Hydrogen in a spherical cavity with a Robin wall: local-energy bounds

In atomic units, H = −½∇² − 1/r acts in the 3D continuum region r < 3, with ∂ψ/∂r = −½ψ at r = 3. Bound E, the lowest level with ℓ = 1, from both sides. Levels are counted within that sector.

Bounds are rounded outwards (lower ones down, upper ones up). Gaps come from the printed numbers.

Put r = 3x and write the radial function as r f(x). On 0 < x < 1,
  Hf = [−x f″ − 4f′ − 6f]/(18x).
The boundary condition is f′(1) = −(5/2)f(1). If f > 0 inside, E lies between the extremes of the local energy e = Hf/f (Barta). For e to stay finite, f needs f′(0) = −(3/2)f(0) (the cusp).

For f = a₀ + a₁x + a₂x² that means 3a₀ + 2a₁ = 0 and 5a₀ + 7a₁ + 9a₂ = 0, so f = 18 − 27x + 11x². Then e = (26 − 33x)/(162 − 243x + 99x²), which is least at x = 1 and greatest near x = 0.22, so −7/18 ≤ E ≤ 0.166.

Degree 5 allows:
  f = 298 − 447x + 267x² − 88x³ + 18x⁴ − 2x⁵,
  f′ = −447 + 534x − 264x² + 72x³ − 10x⁴,
  f″ = 534 − 528x + 216x² − 40x³,
  18x·Hf = 12x − 18x² + 24x³ − 28x⁴ + 12x⁵,
  e = (6 − 9x + 12x² − 14x³ + 6x⁴)/(2682 − 4023x + 2403x² − 792x³ + 162x⁴ − 18x⁵).
Expand both polynomials in x^j(1 − x)^(5 − j):
j | numerator | denominator | ratio
0 | 6 | 2682 | 0.002237
1 | 21 | 9387 | 0.002237
2 | 36 | 13131 | 0.002742
3 | 28 | 9099 | 0.003077
4 | 8 | 3105 | 0.002576
5 | 1 | 414 | 0.002415
The denominators are positive, so f has no other zero and e is a weighted mean of the ratios. Rows 0 and 3, rounded outwards, prove 0.002237 ≤ E ≤ 0.003078. Subdivision sharpens that to 0.002237 ≤ E ≤ 0.002749, with e least at x = 0.

Degree 7 does better:
  f = 33884 − 50826x + 30335x² − 9978x³ + 2087x⁴ − 301x⁵ + 31x⁶ − 2x⁷,
  f′ = −50826 + 60670x − 29934x² + 8348x³ − 1505x⁴ + 186x⁵ − 14x⁶,
  f″ = 60670 − 59868x + 25044x² − 6020x³ + 930x⁴ − 84x⁵,
  18x·Hf = 1606x − 2406x² + 1432x³ − 482x⁴ + 132x⁵ − 46x⁶ + 12x⁷,
  e = (803 − 1203x + 716x² − 241x³ + 66x⁴ − 23x⁵ + 6x⁶)/(304956 − 457434x + 273015x² − 89802x³ + 18783x⁴ − 2709x⁵ + 279x⁶ − 18x⁷).
Expand both polynomials in x^j(1 − x)^(7 − j):
j | numerator | denominator | ratio
0 | 803 | 304956 | 0.00263317
1 | 4418 | 1677258 | 0.00263406
2 | 10361 | 3932487 | 0.00263472
3 | 13399 | 5087223 | 0.00263385
4 | 10307 | 3914505 | 0.00263303
5 | 4707 | 1787544 | 0.00263322
6 | 1177 | 447165 | 0.00263214
7 | 124 | 47070 | 0.00263437
Rows 6 and 2, rounded outwards, prove 0.00263213 ≤ E ≤ 0.00263472. Subdivision sharpens that to 0.00263304 ≤ E ≤ 0.00263438, with e least near x = 0.82.

The next level in the sector is Δ ≈ 1.41 higher. Polynomials fitted to flatten e about a numerical solution's energy, checked exactly, give:
degree | lower | upper | gap/Δ | seconds
4 | 0.0014 | 0.0038 | 0.0017 | 0.006
6 | 0.0026323 | 0.0026345 | 1.6e-6 | 0.01
8 | 0.00263342301 | 0.00263342365 | 4.5e-10 | 0.02

At E ≈ 0.002633 the eigenfunction's series begins 1 − 1.5x + 0.895x² − 0.294x³ + 0.0616x⁴ − 0.00889x⁵, and f/33884 begins 1 − 1.5x + 0.895x² − 0.294x³ + 0.0616x⁴ − 0.00888x⁵. The printed f of degree 7 has ⟨r⟩ ≈ 2.170, against 2.170 for the eigenfunction (both uncertified). Its bounds are 9.5e-7 Δ apart, while its mean energy agrees with E to 1e-8 Δ.

Local-energy bounds on the same level as the outer wall moves:
outer wall's r | lower | upper
2.1 | 0.1976 | 0.1977
2.7 | 0.0446 | 0.0447
3 | 0.0026 | 0.0027
3.9 | −0.0655 | −0.0654
The level crosses zero between r = 3 and 3.9.